The size of the ground state of a harmonic trap with a Gaussian dimple, from energies alone

In the continuum in three dimensions, H = −½∇² + V(r) (ħ = 1, unit mass), with V(r) = r²/2 − e^(−8r²). Without its wavefunction, bound the ground state's kinetic energy ⟨T⟩, ⟨r²⟩, ⟨1/r⟩, the probability P of r < 0.8, and the polarizability α, defined by the second-order shift −½αF² under a potential Fz. Each gap is relative to the middle of its interval.

Bounds are rounded outwards (lower ones down, upper ones up), and the least transition energy Δ is rounded down. Gaps and other percentages come from the printed numbers.

Validated node counts give 1.4607976 < E < 1.4607977 for the ground state, and put the lowest p level above 2.4958045. So every dipole transition costs at least Δ = 1.035. The Thomas–Reiche–Kuhn sum Σ(Eₙ − E)|⟨n|z|0⟩|² = 0.5 then gives ⟨r²⟩ ≤ 1.5/Δ ≤ 1.4493 and ⟨T⟩ ≥ 3Δ/4 ≥ 0.77625 (Bertlmann–Martin).

For any f, the ground-state energy E(δ) of H + δf is concave in δ, with slope ⟨f⟩ at 0. So ⟨f⟩ lies between (E(δ) − E)/δ and (E − E(−δ))/δ, which need only lower bounds on E(±δ) and the upper bound on E. A numerical wavefunction was used to choose the size of δ, but any δ gives valid bounds.

For f = T, which changes the mass:
δ | E(δ) above | lower | E(−δ) above | upper | gap
0.1 | 1.53659 | 0.757 | 1.38075 | 0.801 | 5.6%
0.02 | 1.4762737 | 0.7738 | 1.4451522 | 0.7823 | 1.1%
0.004 | 1.4639062 | 0.7771 | 1.4576822 | 0.7789 | 0.23%

For f = r²:
δ | E(δ) above | lower | E(−δ) above | upper | gap
0.05 | 1.531489 | 1.413 | 1.386447 | 1.488 | 5.2%
0.01 | 1.475211 | 1.441 | 1.446238 | 1.456 | 1.0%
0.002 | 1.4636918 | 1.4470 | 1.4578975 | 1.4501 | 0.21%

For f = 1/r:
δ | E(δ) above | lower | E(−δ) above | upper | gap
0.1 | 1.57557 | 1.147 | 1.34257 | 1.183 | 3.1%
0.02 | 1.4840214 | 1.1611 | 1.4374361 | 1.1681 | 0.60%
0.004 | 1.4654533 | 1.1639 | 1.4561363 | 1.1654 | 0.13%

For P, f is 1 inside r = 0.8 and 0 outside:
δ | E(δ) above | lower | E(−δ) above | upper | gap
0.5 | 1.59057 | 0.259 | 1.30473 | 0.313 | 19%
0.1 | 1.48874 | 0.279 | 1.43179 | 0.291 | 4.2%
0.02 | 1.4664709 | 0.2836 | 1.4550820 | 0.2858 | 0.77%

From ⟨T⟩ ≤ 0.7789, Heisenberg's inequality gives ⟨r²⟩ ≥ 1.125/⟨T⟩ ≥ 1.4443, and its Coulomb version gives ⟨1/r⟩ ≤ √(⟨T⟩/0.5) ≤ 1.2482. The first is exact for a Gaussian and the second for an exponential. At the uncertified true values, ⟨T⟩ ≈ 0.77799, ⟨r²⟩ ≈ 1.4486 and ⟨1/r⟩ ≈ 1.1646, these two inequalities miss by 0.18% and 7.1%, while the sum rule misses ⟨r²⟩ by 0.048% and ⟨T⟩ by 0.22%.

Altogether 1.447 ≤ ⟨r²⟩ ≤ 1.4493. Since α = 2Σ|⟨n|z|0⟩|²/(Eₙ − E), Cauchy–Schwarz with the sum rule gives α ≥ ⟨r²⟩²/2.25 ≥ 0.9305 (Kirkwood), and replacing each denominator by Δ gives α ≤ 2⟨r²⟩/(3Δ) ≤ 0.9336.

The same steps for other parameters, each with its own small δ:
- V = r²/2 − e^(−0.5r²) has Δ = 1.1862 and 0.8896 ≤ ⟨T⟩ ≤ 0.8927, so 1.260 ≤ ⟨r²⟩ ≤ 1.265, which miss the uncertified 1.2635 by 0.28% and 0.12%. Concavity gives ⟨r²⟩ ≥ 1.261, so 0.706 ≤ α ≤ 0.711.
- V = r²/2 − e^(−2r²) has Δ = 1.1426 and 0.8569 ≤ ⟨T⟩ ≤ 0.8658, so 1.299 ≤ ⟨r²⟩ ≤ 1.313, which miss the uncertified 1.3091 by 0.77% and 0.30%. Concavity gives ⟨r²⟩ ≥ 1.306, so 0.758 ≤ α ≤ 0.767.
- V = r²/2 − 5e^(−0.5r²) has Δ = 1.9303 and 1.447 ≤ ⟨T⟩ ≤ 1.463, so 0.7689 ≤ ⟨r²⟩ ≤ 0.7771, which miss the uncertified 0.77453 by 0.73% and 0.33%. Concavity gives ⟨r²⟩ ≥ 0.7733, so 0.265 ≤ α ≤ 0.269.